An undecomino in the magnetic field B = 1.5

· ■ · ·
■ ■ ■ ·
■ ■ ■ ■
■ ■ · ■

These unit squares have the origin at the picture's lower left corner. Bound the lowest eigenvalue λ₁ of the continuum (−i∇ − A)², with curl A = B and hard walls.

Bounds, including that on |A|, are rounded outwards (lower ones down, upper ones up). Percentages come from the printed bounds.

The flux is 1.5×11/2π = 2.63 quanta. Take A = B(−0.5y + 0.8, 0.5x − 1).

hull corner | A/B | squared
(0, 0) | (0.8, −1) | 1.64
(4, 0) | (0.8, 1) | 1.64
(4, 2) | (−0.2, 1) | 1.04
(2, 4) | (−1.2, 0) | 1.44
(1, 4) | (−1.2, −0.5) | 1.69
(0, 3) | (−0.7, −1) | 1.49

So |A| ≤ 1.3B, and by the triangle inequality no √λₙ moves faster than 1.3 per unit of B. If the bound so carried for level n exceeds Ritz value n − 1, Lehmann–Goerisch restores tight lower bounds below n. Each step thus spends at least one level. At B = 0, where Lehmann–Goerisch starts the chain from Liu's bound on a higher level, 2.5582 ≤ λ₁ ≤ 2.5586. Each row carries one bound to the next field, checks it against the Ritz value below it, and encloses λ₁ there.

at the old B | new B | carried bound | Ritz | λ₁
λ₁₉ ≥ 29.48 | 0.06 | (√29.48 − 0.078)² ≥ 28.63 | λ₁₈ ≤ 28.36 | 2.558 to 2.559
λ₁₈ ≥ 28.12 | 0.07 | (√28.12 − 0.013)² ≥ 27.98 | λ₁₇ ≤ 27.64 | 2.558 to 2.560
λ₁₇ ≥ 27.39 | 0.18 | (√27.39 − 0.143)² ≥ 25.91 | λ₁₆ ≤ 25.65 | 2.562 to 2.563
λ₁₆ ≥ 25.47 | 0.28 | (√25.47 − 0.13)² ≥ 24.17 | λ₁₅ ≤ 23.97 | 2.567 to 2.569
λ₁₅ ≥ 23.76 | 0.3 | (√23.76 − 0.026)² ≥ 23.50 | λ₁₄ ≤ 23.28 | 2.569 to 2.570
λ₁₄ ≥ 23.08 | 0.52 | (√23.08 − 0.286)² ≥ 20.41 | λ₁₃ ≤ 20.25 | 2.591 to 2.592
λ₁₃ ≥ 20.20 | 0.56 | (√20.20 − 0.052)² ≥ 19.73 | λ₁₂ ≤ 19.64 | 2.596 to 2.597
λ₁₂ ≥ 19.44 | 0.6 | (√19.44 − 0.052)² ≥ 18.98 | λ₁₁ ≤ 18.89 | 2.602 to 2.603
λ₁₁ ≥ 18.80 | 0.78 | (√18.80 − 0.234)² ≥ 16.82 | λ₁₀ ≤ 16.72 | 2.632 to 2.634
λ₁₀ ≥ 16.61 | 0.9 | (√16.61 − 0.156)² ≥ 15.36 | λ₉ ≤ 15.25 | 2.657 to 2.658
λ₉ ≥ 15.19 | 1 | (√15.19 − 0.13)² ≥ 14.19 | λ₈ ≤ 14.06 | 2.680 to 2.681
λ₈ ≥ 13.95 | 1.09 | (√13.95 − 0.117)² ≥ 13.08 | λ₇ ≤ 12.97 | 2.702 to 2.704
λ₇ ≥ 12.90 | 1.24 | (√12.90 − 0.195)² ≥ 11.53 | λ₆ ≤ 11.38 | 2.745 to 2.746
λ₆ ≥ 11.32 | 1.4 | (√11.32 − 0.208)² ≥ 9.963 | λ₅ ≤ 9.798 | 2.795 to 2.797
λ₅ ≥ 9.708 | 1.47 | (√9.708 − 0.091)² ≥ 9.149 | λ₄ ≤ 9.002 | 2.819 to 2.821
λ₄ ≥ 8.928 | 1.5 | (√8.928 − 0.039)² ≥ 8.696 | λ₃ ≤ 7.093 | 2.83030 to 2.83075

After 16 steps with 1956 quintic functions (5.6 s), 2.83030 ≤ λ₁ ≤ 2.83075, a width of 0.17% of the magnetic shift, which is about 2.83075 − 2.5582 = 0.27255. Also 4.954 ≤ λ₂ ≤ 4.956 and 7.089 ≤ λ₃ ≤ 7.093. The Landau bound λ₁ ≥ B reaches 53% of λ₁, and the diamagnetic bound, which is the field-free 2.5582, reaches 90%. Uncertified, the field-free state has the position covariance C ≈ [0.282, 0.059; 0.059, 0.286], so its shift B² det C/tr C ≈ 0.306 in the best linear gauge is 1.12 times the true one.